The hyperfine ground state of an organic radical with 14 nuclei

A spin 1/2, S₁, has H = Σ A S₁·I (model values, MHz) with 1 × ¹³C (I = 1/2, A = 30), 6 × ¹H (I = 1/2, A = 20), 4 × ¹⁴N (I = 1, A = 5), 2 × ¹H (I = 1/2, A = 2) and 1 × ¹⁹F (I = 1/2, A = −10). Bound the lowest energy E₀.

Bounds are rounded outwards (lower ones down, upper ones up), term by term in the sums for δ. Errors come from the printed bounds.

E₀ is at least the sum of the minima of H's parts, and for spins a ≤ b a dot product lies between −a(b+1) and ab. Nucleus by nucleus, E₀ ≥ −30×(1/2)×(1/2 + 1) − 6×20×(1/2)×(1/2 + 1) − 4×5×(1/2)×(1 + 1) − 2×2×(1/2)×(1/2 + 1) − 10×(1/2)×(1/2) = −138.

Call the groups' total spins S₂ to S₆. A star of bonds has no sign problem, so by Perron–Frobenius the ground state has each at its largest size, K = 1/2 for S₂, 6×1/2 = 3 for S₃, 4×1 = 4 for S₄, 2×1/2 = 1 for S₅ and 1/2 for S₆. Lieb–Mattis gives its total spin, S = |1/2 + 3 + 4 + 1 − 1/2 − 1/2| = 15/2. The collinear state gives E₀ ≤ −(1/2)×(30×1/2 + 20×3 + 5×4 + 2×1 + 10×1/2) = −51, and group by group E₀ ≥ −30×(1/2)×(1/2 + 1) − 20×(1/2)×(3 + 1) − 5×(1/2)×(4 + 1) − 2×(1/2)×(1 + 1) − 10×(1/2)×(1/2) = −79.5.

Slice the couplings into nested layers, each with one coupling to a sum of spins S(…):
  10 S₁·S₂ ≥ −10×(1/2)×(1/2 + 1) = −7.5
  15 S₁·S(2,3) ≥ −15×(1/2)×(7/2 + 1) = −33.75
  3 S₁·S(2,3,4) ≥ −3×(1/2)×(15/2 + 1) = −12.75
  2 S₁·S(2,3,4,5) ≥ −2×(1/2)×(17/2 + 1) = −9.5
  −10 S₁·S₆ ≥ −10×(1/2)×(1/2) = −2.5
So E₀ ≥ −66.

The negative couplings give at least −2.5, and the positive ones can be treated better. For spin 1/2 and A > 0 the ground state has every group up and the central spin down, mixed with single flip-flops. Its energy is −ΣAK/2 − δ, where the secular equation reads δ = Σ A²K/(2ΣAK + 2δ − A). Here 2ΣAK = 194 and A²K = 30²×1/2 = 450, 20²×3 = 1200, 5²×4 = 100, 2²×1 = 4. The right side falls with δ, so upper and lower bounds alternate, starting from half the largest A:
  δ ≤ 15 gives δ ≥ 450/194 + 1200/204 + 100/219 + 4/222 ≥ 2.319 + 5.882 + 0.456 + 0.018 = 8.675
  δ ≥ 8.675 gives δ ≤ 450/181.35 + 1200/191.35 + 100/206.35 + 4/209.35 ≤ 2.482 + 6.272 + 0.485 + 0.02 = 9.259
  δ ≤ 9.259 gives δ ≥ 450/182.518 + 1200/192.518 + 100/207.518 + 4/210.518 ≥ 2.4655 + 6.2331 + 0.4818 + 0.019 = 9.1994
  δ ≥ 9.1994 gives δ ≤ 450/182.3988 + 1200/192.3988 + 100/207.3988 + 4/210.3988 ≤ 2.4672 + 6.2371 + 0.4822 + 0.0191 = 9.2056
So E₀ ≥ −2.5 − (194/4 + 9.2056) = −60.2056.

From above, couple spins of sizes a and b to c (a ⊗ b → c), step by step. In a coupled state Sᵢ acts as gᵢS(X) (projection theorem), with g = 1 at first. Joining X to Y adds the energy G times the product S(X)·S(Y), where G = Σ A gᵢgⱼ over the bonds between them:
  Align S(2,3) to 7/2: g = 1/7 for spin 1/2 and 6/7 for spin 3.
  S₁ with S(2,3), 1/2 ⊗ 7/2 → 3: product (12 − 0.75 − 15.75)/2 = −2.25, G = 30×(1/7) + 20×(6/7) = 150/7, energy −675/14; g scales by (0.75 − 2.25)/12 = −1/8 and 9/8.
  S(1,2,3) with S₄, 3 ⊗ 4 → 7: product (56 − 12 − 20)/2 = 12, G = 5×(−1/8) = −0.625, energy −7.5; g scales by (12 + 12)/56 = 3/7 and 4/7.
  S(1,2,3,4) with S₆, 7 ⊗ 1/2 → 13/2: product (48.75 − 56 − 0.75)/2 = −4, G = −10×(−3/56) = 15/28, energy −15/7; g scales by (56 − 4)/48.75 = 16/15 and −1/15.
  S(1,2,3,4,6) with S₅, 13/2 ⊗ 1 → 15/2: product (63.75 − 48.75 − 2)/2 = 6.5, G = 2×(−2/35) = −4/35, energy −26/35.
So E₀ ≤ −675/14 − 7.5 − 15/7 − 26/35 = −58.6, with S = 15/2.

Diagonalizing 18 states certifies −60.119 ≤ E₀ ≤ −60.118 MHz. Measured from the upper end, and relative to the 9.118 that it gains below the collinear state, the errors are 854% for nuclei, 213% for groups, 65% for layers, 0.96% for δ and 17% for the coupled state. At total Sᶻ = 15/2, ⟨Sᶻ⟩ ≈ −0.408 for S₁, 0.467 for S₂, 2.893 for S₃, 3.979 for S₄, 0.999 for S₅ and −0.430 for S₆.